The best order of 4 unequal ions in a linear harmonic trap

4 classical particles move on the x axis: 2 of kind A (charge q = 1, trap energy x²), 1 of kind B (charge q = 2, trap energy x²) and 1 of kind C (charge q = 4, trap energy 0.5x²). A pair at distance r adds qq′/r. Find the order in the ground state, and enclose its energy E₀.

Bounds, including the cost of other orders, are rounded outwards (lower ones down, upper ones up), and the closest rival's energy down and its slack up. Percentages come from the printed bounds.

Clusters first. Write each trap energy as kx²/2. The k total 7, so Lagrange's identity bounds the trap energy below by Σ_pairs kk′r²/14, and each pair can be minimized alone.
pair | number | energy | best r | minimum
AA | 1 | (2/7)r² + 1/r | 1.205 | 1.2447
AB | 2 | (2/7)r² + 2/r | 1.518 | 1.9759
AC | 2 | (1/7)r² + 4/r | 2.41 | 2.4895
BC | 1 | (1/7)r² + 8/r | 3.037 | 3.9518
So E₀ ≥ 14.12. The sum of a triple's three such pair energies has the minimum (certified as below) AAB 5.633 (×1), AAC 6.476 (×1), BAC 8.556 (×2). Each pair lies in 2 triples, and dividing the total by 2 gives E₀ ≥ 14.61.

In a fixed order each pair energy is convex in x′ − x, so it lies above its tangent at trial positions, a constant force qq′/r². The particles then decouple. With G the net force on one from the others, minimizing kx²/2 − Gx gives E ≥ E_trial − Σ (kx − G)²/(2k) for that whole order. Take BAAC at −1.4, −0.3, 0.5, 2.3. For each later particle, a row gives the distance, the pair energy and the force on that particle.
B₁ | 1.1, 1.8182, 1.653 | 1.9, 1.0526, 0.554 | 3.7, 2.1622, 0.584
A₂ | 0.8, 1.25, 1.563 | 2.6, 1.5385, 0.592
A₃ | 1.8, 2.2222, 1.235
particle | G | kx | slack
B₁ | −2.791 | −2.8 | 2.0×10⁻⁵
A₂ | −0.502 | −0.6 | 0.0024
A₃ | 0.882 | 1 | 0.0035
C₄ | 2.411 | 2.3 | 0.0062
The rows' pair energies sum to 5.033 + 2.7885 + 2.2222, and the trap adds 4.9450. The minimum for BAAC is therefore in [14.976, 14.989].

trial for BAAC | lower | upper | gap/E₀
equal spacing 1.2 from −1.5, matched to the equilibrium | 10.6 | 16.0 | 36%
equilibrium rounded to 0.1 | 14.976 | 14.989 | 0.087%
equilibrium rounded to 0.01 | 14.98505 | 14.98576 | 0.0047%
equilibrium rounded to 0.001 | 14.9856420 | 14.9856496 | 5.1×10⁻⁵%
Measured from the final upper bound, the cluster bounds leave 5.8% and 2.5%.

The closest rival, ABAC, taken at −1.4, −0.4, 0.6, 2.4, has the unbalanced forces 0.273, −0.22, −0.185, 0.132, so it can't go below its energy less its slack, 15.991 − 0.049 = 15.942. Certifying all 6 orders (up to reflection) at their equilibria, in interval arithmetic, took 0.01 s.
rank | order | spacings | E, at least
1 | BAAC | 1.10, 0.78, 1.84 | 14.9856484
2 | ABAC | 0.95, 0.99, 1.86 | 15.981
3 | AABC | 0.79, 0.96, 2.08 | 16.04
4 | ACAB | 1.10, 1.25, 1.10 | 19.57
5 | AACB | 0.76, 1.18, 1.51 | 20.08
6 | ABCA | 0.91, 1.51, 1.08 | 20.89
The first equilibrium's energy is at most 14.9856485. So 14.9856484 ≤ E₀ ≤ 14.9856485, and the ground state is BAAC. Any inequivalent order costs at least 0.99 more, about 6.6% of E₀.